A two-dimensional exciton near a dielectric interface in a magnetic field

At the distance d = 3 begins a medium with 3 times the permittivity, so v = 1/r − 0.5/√(r² + 36). In excitonic units the relative motion in the continuum plane has H = −½∇² + V, with V = −v + 0.005r² for equal masses and zero pseudomomentum in a field B = 0.2. Enclose E, the lowest level with angular momentum m = 2.

Bounds are rounded outwards (lower ones down, upper ones up), and coefficients so as to raise the parabola. Gaps and percentages come from the printed numbers.

On radial functions, with measure r dr, H = −½(d²/dr² + (1/r)d/dr) + 2/r² + V. Near 0, v ≈ 1/r − 1/12, and far out v ≈ 0.5/r + 9/r³. Since V ≥ −1/r, the Coulomb level with no nodes, n = 5/2, gives E ≥ −1²/(2·2.5²) = −2/25. V is concave in r², so it lies below the parabola −0.241 + 0.009252r² that touches at r = 4.7. Its frequency is ω = √0.018504, so E ≤ −0.241 + 3ω ≤ 0.1671.

The positive function ψ = r² (r + 250)^(3750) exp(−15.4r) has
  Hψ/ψ = V − 118.58 + 1/r + 57787.5/(r + 250) − 7029375/(r + 250)².
Interval arithmetic shows that this exceeds 0.122 everywhere, so by Barta's theorem E does too.
Some values, each from the unrounded v:
r | r·v | V | parabola | Hψ/ψ
0.1 | 0.992 | −9.92 | −0.241 | 0.181
0.4 | 0.967 | −2.42 | −0.240 | 0.174
1 | 0.918 | −0.913 | −0.232 | 0.161
2 | 0.842 | −0.401 | −0.204 | 0.143
3 | 0.776 | −0.214 | −0.158 | 0.130
4 | 0.723 | −0.101 | −0.0930 | 0.124
6 | 0.646 | 0.0723 | 0.0921 | 0.132
10 | 0.571 | 0.443 | 0.684 | 0.238
20 | 0.521 | 1.97 | 3.46 | 1.05

Temple's E ≥ ⟨H⟩ − variance/(ρ − ⟨H⟩) needs a floor ρ under all but one level of m = 2. Counting nodes in a staircase below V gives ρ = 0.344. The trial φ = r² (1 + 0.42r)exp(−0.82r) has Hφ = r² (0.4492 − 0.141204r)exp(−0.82r) + (V + 1/r)φ, so ⟨H⟩ ≈ 0.22117 − 0.19842 + 0.11229 = 0.13504, the first term being kinetic, with variance 0.00205. Subtracting 0.00205/0.209 gives E ≥ 0.1252.

Lehmann's and Ritz's bounds from r² (1 + (α − 0.4)r)exp(−αr), with a geometric sequence of α chosen afresh in each row. The moments (uncertified) are Ritz's, and the variance is that of the mixture with the highest Temple bound. Gaps are relative to the last ⟨v⟩.
functions | first α | ratio | ⟨r⟩ | ⟨v⟩ | variance | lower | upper | gap/⟨v⟩ | seconds, given the α
1 | 0.82 | – | 4.42 | 0.198 | 0.0020 | 0.1252 | 0.1351 | 0.050 | 0.006
2 | 1 | 1.2 | 4.27 | 0.199 | 8.2e-4 | 0.1285 | 0.1316 | 0.016 | 0.009
3 | 0.75 | 1.2 | 4.29 | 0.198 | 2.8e-4 | 0.1297 | 0.1309 | 0.0061 | 0.2
5 | 0.6 | 1.2 | 4.31 | 0.197 | 8.0e-5 | 0.13047 | 0.13062 | 7.6e-4 | 0.01
8 | 0.7 | 1.2 | 4.30 | 0.197 | 4.6e-6 | 0.1305717 | 0.1305808 | 4.6e-5 | 0.02
12 | 0.5 | 1.2 | 4.30 | 0.197 | 7.0e-8 | 0.13057874 | 0.13057907 | 1.7e-6 | 0.03
17 | 0.3 | 1.2 | 4.30 | 0.197 | 2.8e-8 | 0.13057892 | 0.13057905 | 6.6e-7 | 0.03

So 0.13057892 ≤ E ≤ 0.13057905. Half of the variance comes from r < 7.8 with one function, and from r < 7.8 with 17. Relative to ⟨v⟩, the earlier lower bounds fall short of the best upper one by 107% (Coulomb) and 4.4% (Barta).

Varying d:
d | parabola | lower | upper
1.05 | 0.1972 | 0.17190 | 0.17191
2.1 | 0.1808 | 0.14692 | 0.14694
3 | 0.1671 | 0.13057 | 0.13058
4.2 | 0.1534 | 0.11555 | 0.11557
8.4 | 0.1299 | 0.09141 | 0.09143